Lowest level of a hexomino with free, attractive and hard walls

· · A B
· C D ·
E F · ·

In the union of these 6 unit squares, a particle has the energy ∫|∇ψ|² + ∮αψ², so that ∂ψ/∂n + αψ = 0 on the boundary. Here α = ∞ (hard, ψ = 0) along the top of E; α = −1.5 along the bottom of EF and the right of F; and α = 0 (free, or Neumann) on every other wall. Bound the lowest eigenvalue λ, in the continuum, and decide its sign. Then bound the probabilities of some well-occupied squares.

Bounds, including those on probabilities, are rounded outwards (lower ones down, upper ones up). Gaps and the probabilities' ranges come from the printed numbers.

Along a straight run of squares, the energy per unit probability is at least the lowest level of an interval with the same length and end coefficients.

direction | runs | length | α at the ends | level ≥
along x | AB, CD | 2 | 0, 0 | 0
along x | EF | 2 | −1.5, 0 | −2.272
along y | AD | 2 | 0, 0 | 0
along y | B | 1 | 0, 0 | 0
along y | CF | 2 | −1.5, 0 | −2.272
along y | E | 1 | −1.5, ∞ | −1.659

No square's two runs are cheaper than F's, so slicing gives λ ≥ −4.544.

From above, try a piecewise bilinear ψ with these corner values:

 ·  ·  0  0  0
 ·  0  0  0  0
 0  0  2  0  ·
 2  5 20  ·  ·

Summed over A to F, ∫|∇ψ|² = (0 + 0 + 16 + 16 + 96 + 1396)/6 = 254 and ∫ψ² = (0 + 0 + 16 + 16 + 156 + 2296)/36 = 69. The integral of ψ² is 336 where α = −1.5. So λ ≤ −250/69 ≤ −3.623.

Hersch's method gives each shared edge its own number p, and adds p∫ψ² over that edge to the energy on one side and −p∫ψ² on the other, which changes nothing in total. Each square then separates into intervals with these Robin coefficients at their ends (α at walls), and λ is at least the lowest square's level. The table gives each interval's two coefficients and its ground state, with rounded constants and coordinates measured within the square, and adds up the exact levels, each rounded down.

square | x ends: ground state | y ends: ground state | level ≥
A | (0, 2): cos(1.08x) | (−2.3, 0): cosh(2.34(1−y)) | 1.159 − 5.489 = −4.330
B | (−2, 0): cosh(2.07(1−x)) | (0, 0): 1 | −4.266
C | (0, 2.3): cos(1.12x) | (−2.3, 0): cosh(2.34(1−y)) | 1.250 − 5.489 = −4.239
D | (−2.3, 0): cosh(2.34(1−x)) | (0, 2.3): cos(1.12y) | −5.489 + 1.250 = −4.239
E | (0, −1.5): cosh(1.62x) | (−1.5, ∞): sinh(1.29(1−y)) | −2.631 − 1.659 = −4.290
F | (1.5, −1.5): exp(1.5x) | (−1.5, 2.3): sinh(1.46(1−y) + 0.75) | −2.250 − 2.146 = −4.396

Hence λ ≥ −4.396, set by F. Subdividing tightens this. Each row below uses the optimal p on its grid for the lower bound, and Rayleigh–Ritz with piecewise biquadratic functions for the upper one. The best trial state's kinetic energy is 5.03. Graded parts grow as 1:3:5:… from both ends.

parts per side | numbers p | functions | lower | upper | gap/kinetic energy | time
1 | 5 | 36 | −4.387 | −4.231 | 3.1% | 5 ms
2 equal | 34 | 120 | −4.344 | −4.275 | 1.4% | 9 ms
4 graded | 164 | 432 | −4.315 | −4.291 | 0.48% | 20 ms
8 graded | 712 | 1632 | −4.3041 | −4.2957 | 0.17% | 50 ms
16 graded | 2960 | 6336 | −4.3000 | −4.2969 | 0.062% | 0.2 s

The attraction pulls λ below zero, which the bilinear trial state is the first to prove.

Add a potential ±v where the ground state has probability P. As a trial state it gives λ(±v) ≤ λ ± vP, so with λ ≤ −4.2969, Hersch's lower bounds on λ(+v) and λ(−v) confine P.

place | v | λ(+v) ≥ | λ(−v) ≥ | proved range of P | best trial state
F | 0.5 | −3.8388 | −4.7692 | 91.6% to 94.5% | 93.1%
E | 1 | −4.2571 | −4.3654 | 3.9% to 6.9% | 5.2%